A Landau-level droplet of six spin-polarized fermions at L = 45 with Gaussian repulsion: bounds from smaller clusters

Six spin-polarized fermions in the plane are restricted to one Landau level, with orbitals of angular momentum 0, 1, 2, … and total angular momentum L = 45, which leaves 1,206 states. A pair of relative angular momentum m (odd) has the energy V_m = (9/10)^m, as for a Gaussian potential in the lowest level. Bound the least interaction energy E.

Bounds are rounded outwards (lower ones down, upper ones up), the certificate's constant down, and the first term of each S(x) up. Gaps come from the printed numbers.

The energy is Σ V_m n_m, where n_m ≥ 0 is the mean number of pairs with that m, so conditions on the n_m bound it from below. The m of the 15 pairs sum to 6/2 times the part of L that isn't in the centre of mass, so Σ m n_m ≤ 6·45/2 = 135, a mean m ≤ 9. The optimum, on the convex hull of V_m, is n₉ = 15, with V₉ ≈ 0.3874, so E ≥ 15·0.3874 → 5.81.

The guiding-centre structure factor at wave number √x is a mean square. Averaged over directions, that says S(x) = 3 exp(x/2) + Σ n_m L_m(x) ≥ 0, with Laguerre's L_m. With the first term rounded up, that optimum has S(0.4) ≈ 3.67 + 15·(−0.492) ≈ −3.7. Imposing it at 19 points up to x = 5 gives 6.46, at n₁ ≈ 2.59, n₅ ≈ 1.24, n₁₁ ≈ 9.50 and n₁₃ ≈ 1.67 (rounded afterwards). The rounded certificate is V_m ≥ 0.7648 − 0.0308 m + 0.239 L_m(0.3) + 0.00148 L_m(2.5) for m = 1, 3, …, 45, so E ≥ 15·0.7648 − 0.0308·135 − 0.239·3.49 − 0.00148·10.48 ≥ 6.46.

Clusters give another bound. Let e_k(M) be the least energy of k particles with angular momentum M. Any k of the six have the same energy per pair as the whole, and a mean internal M ≤ 45(k − 1)/5, so the lower convex hull of e_k over all M ≤ 45 bounds that energy. Only M near the mean are listed, but the hull also takes in the others, bounded by diagonalization or by the hull for k − 1.
k = 3, mean M ≤ 18: for M = 13 to 23, e₃ ≥ 1.6209, 1.5152, 1.3897, 1.3897, 1.3093, 1.1914, 1.1914, 1.1313, 1.0214, 1.0214, 0.9774. The hull rests on M = 18, so E ≥ (15/3)·1.1914 ≥ 5.95.
k = 4, mean M ≤ 27: for M = 22 to 32, e₄ ≥ 2.9384, 2.9278, 2.8208, 2.7197, 2.5977, 2.5977, 2.5064, 2.4156, 2.3004, 2.3004, 2.2299. The hull rests on M = 26 and 30, so E ≥ (15/6)·[(3/4)·2.5977 + (1/4)·2.3004] ≥ 6.30.
k = 5, mean M ≤ 36: for M = 31 to 41, e₅ ≥ 4.9018, 4.7928, 4.6737, 4.5822, 4.448, 4.4194, 4.324, 4.2155, 4.1348, 4.0101, 3.9983. The hull rests on M = 35 and 40, so E ≥ (15/10)·[(4/5)·4.448 + (1/5)·4.0101] ≥ 6.54.

From above, the best single configuration, in the orbitals 5, 6, 7, 8, 9, 10, has n₁, n₃, …, n₁₅ ≈ 1.92, 1.80, 1.52, 1.41, 1.51, 1.93, 2.00, 1.65 and, from all its unrounded n_m, E ≤ 6.85. Diagonalization gives 1.14, 2.41, 1.80, 1.17, 1.58, 2.13, 1.96, 1.43 and E ≤ 6.69.
bound | largest matrix | E ≥ | gap/6.69 | time
pairs | 1 | 5.81 | 13% | –
pairs and S(x) | 1 | 6.46 | 3.4% | 10 ms
k = 3 | 44 | 5.95 | 11% | 10 ms
k = 4 | 511 | 6.30 | 5.8% | 0.3 s
k = 5 | 1115 | 6.54 | 2.2% | 1 s

For L = 42 to 47, the best of these methods, rerun at each L, put E in [6.88, 7.05], [6.76, 6.93], [6.64, 6.84], [6.54, 6.69], [6.43, 6.65], [6.33, 6.54].